A lower bound worked in full for H₃GeBH₂, (4e, 4o)

The model geometry is Cs, with these bond lengths in Å: B–Ge 2.06; B–H1, B–H2 1.20; Ge–H3 1.55; Ge–H4, Ge–H5 1.54. Angles: H3–Ge–B 108°, H4–Ge–B 114°, H1–B–Ge 121°. Dihedrals: H3–Ge–B–H1 −89°, H4–Ge–B–H1 29°, H5–Ge–B–H1 153°. H is the Coulomb Hamiltonian of 4 electrons in the 4 natural orbitals of a ¹A′ CASSCF/cc-pVDZ solution, with 19 inner orbitals (14 a′, 5 a″) kept full.

Orbitals (Cs labels; main atomic weights):
1 (a′): σ(Ge–H4, Ge–H5); H4/H5 1s 50%, Ge 4p 30%
2 (a″): σ(Ge–H4, Ge–H5); H4/H5 1s 58%, Ge 4p 41%
3 (a′): σ*(Ge–H4, Ge–H5); H4/H5 1s 45%, Ge 4s 28%
4 (a″): σ*(Ge–H4, Ge–H5); Ge 4p 53%, H4/H5 1s 40%

With E_pq = Σ_σ a†_pσ a_qσ, and leaving out the constant energy of the nuclei and inner orbitals, H = Σ h_pq E_pq + ½ Σ (pq|rs)(E_pq E_rs − δ_qr E_ps). The integrals below, rounded to whole millihartrees (mEh), define this finite model, whose lower bounds say nothing about the continuum. Those not related to them by permutation symmetry are zero.
h₁₁ = −1614, h₂₂ = −1517, h₃₃ = −1008, h₄₄ = −853, h₁₃ = 7, h₂₄ = −77
(11|11) = 416, (22|22) = 405, (33|33) = 450, (44|44) = 403, (11|22) = 398, (11|33) = 420, (11|44) = 378, (22|33) = 408, (22|44) = 390, (33|44) = 404
(12|12) = 142, (13|13) = 78, (14|14) = 51, (23|23) = 83, (24|24) = 77, (34|34) = 133
(11|13) = −12, (11|24) = 44, (12|14) = 57, (12|23) = −86, (12|34) = −127, (13|22) = −41, (13|24) = −62, (13|33) = −34, (13|44) = −39, (14|23) = −62, (14|34) = −66, (22|24) = 48, (23|34) = 94, (24|33) = 67, (24|44) = 38

Enclose its lowest singlet energy E by a trial state and a certificate short enough to check.

Energy bounds are rounded outwards (lower ones down, upper ones up), and floors on eigenvalues and the certificate's constant are rounded down. Gaps come from the printed energies.

The determinant Φ with occupations |2200⟩ has E₀ = 2h₁₁ + 2h₂₂ + (11|11) + (22|22) + 4(11|22) − 2(12|12) = −4133. These orthogonal functions have its spin:
E₃₂²Φ/2, with coupling to Φ (23|23) = 83, lies −2h₂₂ + 2h₃₃ − (22|22) + (33|33) − 4(11|22) + 4(11|33) + 2(12|12) − 2(13|13) = 1279 above it
E₃₁E₄₂Φ, with squared norm 4 and coupling to Φ 4(13|24) − 2(14|23) = −124
E₃₁²Φ/2, with coupling to Φ (13|13) = 78
E₄₂²Φ/2, with coupling to Φ (24|24) = 77
E₄₁²Φ/2, with coupling to Φ (14|14) = 51
On Φ and these, H − E₀ has the lower triangle [0; 83, 1279; −124, 378, 5958; 78, 142, 6, 1404; 77, 133, 6, 0, 1428; 51, 0, 378, 133, 142, 1607]. The coefficients 1, −0.06, 0.03, −0.05, −0.04, −0.03 give E ≤ −4133 − 17.0557/1.0122 ≤ −4149.85. Full CI, which is numerically exact, gives E ≤ −4161.363, so the correlation energy E₀ − E is 28.363 mEh.

On 4 electrons, H is a sum over pairs of K = (h + h′)/3 + v, where h and h′ act on the pair's two electrons and v is their repulsion. A singlet has on average 3 singlet and 3 triplet pairs. Each costs at least K's lowest eigenvalue for its spin (the D condition). The normalized pair 11 has 2×(−1614)/3 + 416 = −660.0, and 12 has (−1614 − 1517)/3 + 398 ± 142. Here are K's blocks, as rounded lower triangles, each with a floor on its eigenvalues that was proved by exact elimination.
Singlet 11, 13, 22, 24, 33, 44: [−660.0; −13.7, −376.0; 142.0, −121.6, −606.3; 80.6, −189.0, 31.6, −323.0; 78.0, −44.8, 83.0, 132.9, −222.0; 51.0, −93.3, 77.0, 17.4, 133.0, −165.7] ≥ −802.0
Singlet 12, 14, 23, 34: [−503.7; 75.3, −393.3; −124.7, −189.0, −350.7; −124.0, −102.7, 135.3, −83.3] ≥ −588.1
Triplet 12, 14, 23, 34: [−787.7; −38.7, −495.3; −47.3, −65.0, −516.7; 0, 29.3, 52.7, −349.3] ≥ −804.4
Triplet 13, 24: [−532.0; −65.0, −477.0] ≥ −575.1
So E ≥ −3×802.0 − 3×804.4 = −4819.2, a gap of 2319% of the correlation energy.

Holes give the Q condition. The full shell has the Fock elements F₁₁ = −1614 + 416 + 2×398 − 142 + 2×420 − 78 + 2×378 − 51 = 923, F₂₂ = −1517 + 405 + 2×398 − 142 + 2×408 − 83 + 2×390 − 77 = 978, F₃₃ = −1008 + 450 + 2×420 − 78 + 2×408 − 83 + 2×404 − 133 = 1612, F₄₄ = −853 + 403 + 2×378 − 51 + 2×390 − 77 + 2×404 − 133 = 1633, F₁₃ = −47 and F₂₄ = 80, and the energy tr(h + F) = 154. Its 4 holes have −F for h and the same repulsion, and form 3 singlet and 3 triplet pairs.
Singlet 11, 13, 22, 24, 33, 44: [−199.3; 5.2, −347.0; 142.0, −121.6, −247.0; 80.6, −189.0, 30.2, −403.3; 78.0, −25.9, 83.0, 132.9, −624.7; 51.0, −93.3, 77.0, 16.0, 133.0, −685.7] ≥ −824.7
Singlet 12, 14, 23, 34: [−93.7; 74.3, −423.0; −111.3, −189.0, −372.3; −124.0, −89.3, 134.3, −544.7] ≥ −626.1
Triplet 12, 14, 23, 34: [−377.7; −39.7, −525.0; −60.7, −65.0, −538.3; 0, 42.7, 53.7, −810.7] ≥ −831.8
Triplet 13, 24: [−503.0; −65.0, −557.3] ≥ −600.7
So E ≥ 154 − 3×824.7 − 3×831.8 = −4815.5, a gap of 2306%.

Subtracting squares first does better. Let γ_pq = ⟨E_pq⟩ and Γ_pq,rs = Σ_στ ⟨a†_pσ a†_qτ a_sτ a_rσ⟩ = Γ_qp,sr = Γ_rs,pq in a real state, so that ⟨H⟩ = Σ h_pq γ_pq + ½ Σ (pr|qs) Γ_pq,rs. ‖B‖² is ⟨B†B⟩ summed over any spin components, P†_pq = a†_p↑a†_q↓ + a†_q↑a†_p↓ (one term if p = q), and σ_pq = a†_p σ a_q with Pauli's matrices.
s₁ = ‖P†₁₂ − 0.83P†₂₃ + 0.7P†₁₄ − 0.1P†₃₄‖² = 4.3778 − 1.49γ₁₁ − 1.6889γ₂₂ − 0.6989γ₃₃ − 0.5γ₄₄ + 1.8γ₁₃ − 1.566γ₂₄ + Γ₁₂,₁₂ + Γ₁₂,₂₁ + 0.49Γ₁₄,₁₄ + 0.49Γ₁₄,₄₁ + 0.6889Γ₂₃,₂₃ + 0.6889Γ₂₃,₃₂ + 0.01Γ₃₄,₃₄ + 0.01Γ₃₄,₄₃ + 1.4Γ₁₂,₁₄ − 1.66Γ₁₂,₂₃ − 1.66Γ₁₂,₃₂ − 0.2Γ₁₂,₃₄ + 1.4Γ₁₂,₄₁ − 0.2Γ₁₂,₄₃ − 1.162Γ₁₄,₂₃ − 1.162Γ₁₄,₃₂ − 0.14Γ₁₄,₃₄ − 0.14Γ₁₄,₄₃ + 0.166Γ₂₃,₃₄ + 0.166Γ₂₃,₄₃
s₂ = ‖P†₂₂ + 0.9P†₁₁ + 0.14P†₃₃ + 0.1P†₄₄‖² = 1.8396 − 0.81γ₁₁ − γ₂₂ − 0.0196γ₃₃ − 0.01γ₄₄ + 0.405Γ₁₁,₁₁ + 0.5Γ₂₂,₂₂ + 0.0098Γ₃₃,₃₃ + 0.005Γ₄₄,₄₄ + 0.9Γ₁₁,₂₂ + 0.126Γ₁₁,₃₃ + 0.09Γ₁₁,₄₄ + 0.14Γ₂₂,₃₃ + 0.1Γ₂₂,₄₄ + 0.014Γ₃₃,₄₄
s₃ = ‖P†₁₂ − 0.86P†₁₄ + 0.48P†₂₃ − 0.09P†₃₄‖² = 3.9562 − 1.7396γ₁₁ − 1.2304γ₂₂ − 0.2385γ₃₃ − 0.7477γ₄₄ − 1.1148γ₁₃ + 1.8064γ₂₄ + Γ₁₂,₁₂ + Γ₁₂,₂₁ + 0.7396Γ₁₄,₁₄ + 0.7396Γ₁₄,₄₁ + 0.2304Γ₂₃,₂₃ + 0.2304Γ₂₃,₃₂ + 0.0081Γ₃₄,₃₄ + 0.0081Γ₃₄,₄₃ − 1.72Γ₁₂,₁₄ + 0.96Γ₁₂,₂₃ + 0.96Γ₁₂,₃₂ − 0.18Γ₁₂,₃₄ − 1.72Γ₁₂,₄₁ − 0.18Γ₁₂,₄₃ − 0.8256Γ₁₄,₂₃ − 0.8256Γ₁₄,₃₂ + 0.1548Γ₁₄,₃₄ + 0.1548Γ₁₄,₄₃ − 0.0864Γ₂₃,₃₄ − 0.0864Γ₂₃,₄₃
s₄ = ‖P†₁₃ − 0.7P†₂₄ − 0.64P†₂₂ − 0.07P†₄₄‖² = 3.3945 − γ₁₁ − 0.8996γ₂₂ − γ₃₃ − 0.4949γ₄₄ − 0.994γ₂₄ + Γ₁₃,₁₃ + Γ₁₃,₃₁ + 0.2048Γ₂₂,₂₂ + 0.49Γ₂₄,₂₄ + 0.49Γ₂₄,₄₂ + 0.00245Γ₄₄,₄₄ − 1.28Γ₁₃,₂₂ − 1.4Γ₁₃,₂₄ − 1.4Γ₁₃,₄₂ − 0.14Γ₁₃,₄₄ + 0.896Γ₂₂,₂₄ + 0.0448Γ₂₂,₄₄ + 0.098Γ₂₄,₄₄
s₅ = ‖P†₁₃ − 0.98P†₂₄ − 0.9P†₁₁ − 0.1P†₃₃‖² = 4.7408 − 1.81γ₁₁ − 0.9604γ₂₂ − 1.01γ₃₃ − 0.9604γ₄₄ + 2γ₁₃ + 0.405Γ₁₁,₁₁ + Γ₁₃,₁₃ + Γ₁₃,₃₁ + 0.9604Γ₂₄,₂₄ + 0.9604Γ₂₄,₄₂ + 0.005Γ₃₃,₃₃ − 1.8Γ₁₁,₁₃ + 1.764Γ₁₁,₂₄ + 0.09Γ₁₁,₃₃ − 1.96Γ₁₃,₂₄ − 0.2Γ₁₃,₃₃ − 1.96Γ₁₃,₄₂ + 0.196Γ₂₄,₃₃
s₆ = ‖σ₁₃ − 0.89σ₂₄ − 0.11σ₃₁ + 0.1σ₄₂‖² = 0.0363γ₁₁ + 0.03γ₂₂ + 3γ₃₃ + 2.3763γ₄₄ − 2.0242Γ₁₃,₁₃ − 1.0121Γ₁₃,₃₁ − 1.6042Γ₂₄,₂₄ − 0.8021Γ₂₄,₄₂ + 0.66Γ₁₁,₃₃ − 0.3958Γ₁₂,₃₄ − 0.7916Γ₁₂,₄₃ + 3.604Γ₁₄,₂₃ + 1.802Γ₁₄,₃₂ + 0.534Γ₂₂,₄₄
s₇ = ‖σ₂₃ − 0.93σ₁₄ − 0.12σ₃₂ + 0.08σ₄₁‖² = 0.0192γ₁₁ + 0.0432γ₂₂ + 3γ₃₃ + 2.5947γ₄₄ − 1.7426Γ₁₄,₁₄ − 0.8713Γ₁₄,₄₁ − 2.0288Γ₂₃,₂₃ − 1.0144Γ₂₃,₃₂ + 0.4464Γ₁₁,₄₄ − 0.7664Γ₁₂,₃₄ − 0.3832Γ₁₂,₄₃ + 3.7584Γ₁₃,₂₄ + 1.8792Γ₁₃,₄₂ + 0.72Γ₂₂,₃₃

In ⟨H⟩ − 118.9s₁ − 155s₂ − 39.1s₃ − 119s₄ − 55s₅ − 54.3s₆ − 51.7s₇, these coefficients change:
constant: −4.3778×118.9 − 1.8396×155 − 3.9562×39.1 − 3.3945×119 − 4.7408×55 ≥ −1625.04
γ₁₁: −1614 + 1.49×118.9 + 0.81×155 + 1.7396×39.1 + 119 + 1.81×55 − 0.0363×54.3 − 0.0192×51.7 ≈ −1027.68
γ₂₂: −1517 + 1.6889×118.9 + 155 + 1.2304×39.1 + 0.8996×119 + 0.9604×55 − 0.03×54.3 − 0.0432×51.7 ≈ −957.07
γ₃₃: −1008 + 0.6989×118.9 + 0.0196×155 + 0.2385×39.1 + 119 + 1.01×55 − 3×54.3 − 3×51.7 ≈ −1055.99
γ₄₄: −853 + 0.5×118.9 + 0.01×155 + 0.7477×39.1 + 0.4949×119 + 0.9604×55 − 2.3763×54.3 − 2.5947×51.7 ≈ −914.23
γ₁₃: 14 − 1.8×118.9 + 1.1148×39.1 − 2×55 ≈ −266.43
γ₂₄: −154 + 1.566×118.9 − 1.8064×39.1 + 0.994×119 ≈ 79.85
Γ₁₁,₁₁: 208 − 0.405×155 − 0.405×55 = 122.95
Γ₁₂,₁₂: 398 − 118.9 − 39.1 = 240
Γ₁₂,₂₁: 142 − 118.9 − 39.1 = −16
Γ₁₃,₁₃: 420 − 119 − 55 + 2.0242×54.3 ≈ 355.91
Γ₁₃,₃₁: 78 − 119 − 55 + 1.0121×54.3 ≈ −41.04
Γ₁₄,₁₄: 378 − 0.49×118.9 − 0.7396×39.1 + 1.7426×51.7 ≈ 380.91
Γ₁₄,₄₁: 51 − 0.49×118.9 − 0.7396×39.1 + 0.8713×51.7 ≈ 8.87
Γ₂₂,₂₂: 202.5 − 0.5×155 − 0.2048×119 ≈ 100.63
Γ₂₃,₂₃: 408 − 0.6889×118.9 − 0.2304×39.1 + 2.0288×51.7 ≈ 421.97
Γ₂₃,₃₂: 83 − 0.6889×118.9 − 0.2304×39.1 + 1.0144×51.7 ≈ 44.53
Γ₂₄,₂₄: 390 − 0.49×119 − 0.9604×55 + 1.6042×54.3 ≈ 365.98
Γ₂₄,₄₂: 77 − 0.49×119 − 0.9604×55 + 0.8021×54.3 ≈ 9.42
Γ₃₃,₃₃: 225 − 0.0098×155 − 0.005×55 ≈ 223.21
Γ₃₄,₃₄: 404 − 0.01×118.9 − 0.0081×39.1 ≈ 402.49
Γ₃₄,₄₃: 133 − 0.01×118.9 − 0.0081×39.1 ≈ 131.49
Γ₄₄,₄₄: 201.5 − 0.005×155 − 0.00245×119 ≈ 200.43
Γ₁₁,₁₃: −24 + 1.8×55 = 75
Γ₁₁,₂₂: 142 − 0.9×155 = 2.5
Γ₁₁,₂₄: 114 − 1.764×55 = 16.98
Γ₁₁,₃₃: 78 − 0.126×155 − 0.09×55 − 0.66×54.3 ≈ 17.68
Γ₁₁,₄₄: 51 − 0.09×155 − 0.4464×51.7 ≈ 13.97
Γ₁₂,₁₄: 88 − 1.4×118.9 + 1.72×39.1 ≈ −11.21
Γ₁₂,₂₃: −172 + 1.66×118.9 − 0.96×39.1 ≈ −12.16
Γ₁₂,₃₂: −82 + 1.66×118.9 − 0.96×39.1 ≈ 77.84
Γ₁₂,₃₄: −124 + 0.2×118.9 + 0.18×39.1 + 0.3958×54.3 + 0.7664×51.7 ≈ −32.07
Γ₁₂,₄₁: 114 − 1.4×118.9 + 1.72×39.1 ≈ 14.79
Γ₁₂,₄₃: −124 + 0.2×118.9 + 0.18×39.1 + 0.7916×54.3 + 0.3832×51.7 ≈ −30.39
Γ₁₃,₂₂: −172 + 1.28×119 = −19.68
Γ₁₃,₂₄: −254 + 1.4×119 + 1.96×55 − 3.7584×51.7 ≈ −173.91
Γ₁₃,₃₃: −68 + 0.2×55 = −57
Γ₁₃,₄₂: −124 + 1.4×119 + 1.96×55 − 1.8792×51.7 ≈ 53.25
Γ₁₃,₄₄: −132 + 0.14×119 = −115.34
Γ₁₄,₂₃: −254 + 1.162×118.9 + 0.8256×39.1 − 3.604×54.3 ≈ −279.25
Γ₁₄,₃₂: −124 + 1.162×118.9 + 0.8256×39.1 − 1.802×54.3 ≈ −51.41
Γ₁₄,₃₄: −78 + 0.14×118.9 − 0.1548×39.1 ≈ −67.41
Γ₁₄,₄₃: −132 + 0.14×118.9 − 0.1548×39.1 ≈ −121.41
Γ₂₂,₂₄: 96 − 0.896×119 ≈ −10.62
Γ₂₂,₃₃: 83 − 0.14×155 − 0.72×51.7 ≈ 24.08
Γ₂₂,₄₄: 77 − 0.1×155 − 0.0448×119 − 0.534×54.3 ≈ 27.17
Γ₂₃,₃₄: 188 − 0.166×118.9 + 0.0864×39.1 ≈ 171.64
Γ₂₃,₄₃: 134 − 0.166×118.9 + 0.0864×39.1 ≈ 117.64
Γ₂₄,₃₃: 188 − 0.196×55 = 177.22
Γ₂₄,₄₄: 76 − 0.098×119 ≈ 64.34
Γ₃₃,₄₄: 133 − 0.014×155 = 130.83
Sharing each, unrounded, among its equal moments gives new integrals, and a new K.
Singlet 11, 13, 22, 24, 33, 44: [−439.22; −9.77, −379.69; 2.50, −13.92, −436.79; 12.01, −60.33, 11.31, −248.37; 17.68, −103.10, 24.08, 125.31, −257.58; 13.97, −81.56, 27.17, 64.32, 130.83, −208.62] ≥ −440.98
Singlet 12, 14, 23, 34: [−437.58; 15.10, −257.52; −11.57, −165.33, −204.52; −31.23, −138.81, 157.95, −122.75] ≥ −440.99
Triplet 12, 14, 23, 34: [−405.58; 0.31, −275.26; −0.59, −113.92, −293.57; −0.84, −17.41, 13.69, −385.74] ≥ −405.64
Triplet 13, 24: [−297.60; −113.58, −267.21] ≥ −397.00
So E ≥ −1625.04 − 3×440.99 − 3×405.64 = −4164.93, a gap of 13%, and with the short trial state −4164.93 ≤ E ≤ −4149.85.

What each square buys, with the weights optimized afresh each time:
square | E ≥ with those up to it | E ≥ with all but it
s₁ | −4495 | −4487
s₂ | −4313.1 | −4437
s₃ | −4269.7 | −4258.8
s₄ | −4231.4 | −4239.4
s₅ | −4192.0 | −4213.2
s₆ | −4178.9 | −4189.6
s₇ | −4164.5 | −4178.9

A semidefinite program over all squares of aa, a†a† and a†a (DQG) certifies −4161.609 (a gap of 0.87%, in 0.02 s). Adding T1 and T2′, the sums of two squares of cubic operators whose three-electron terms cancel, gives −4161.364 (exact but for rounding).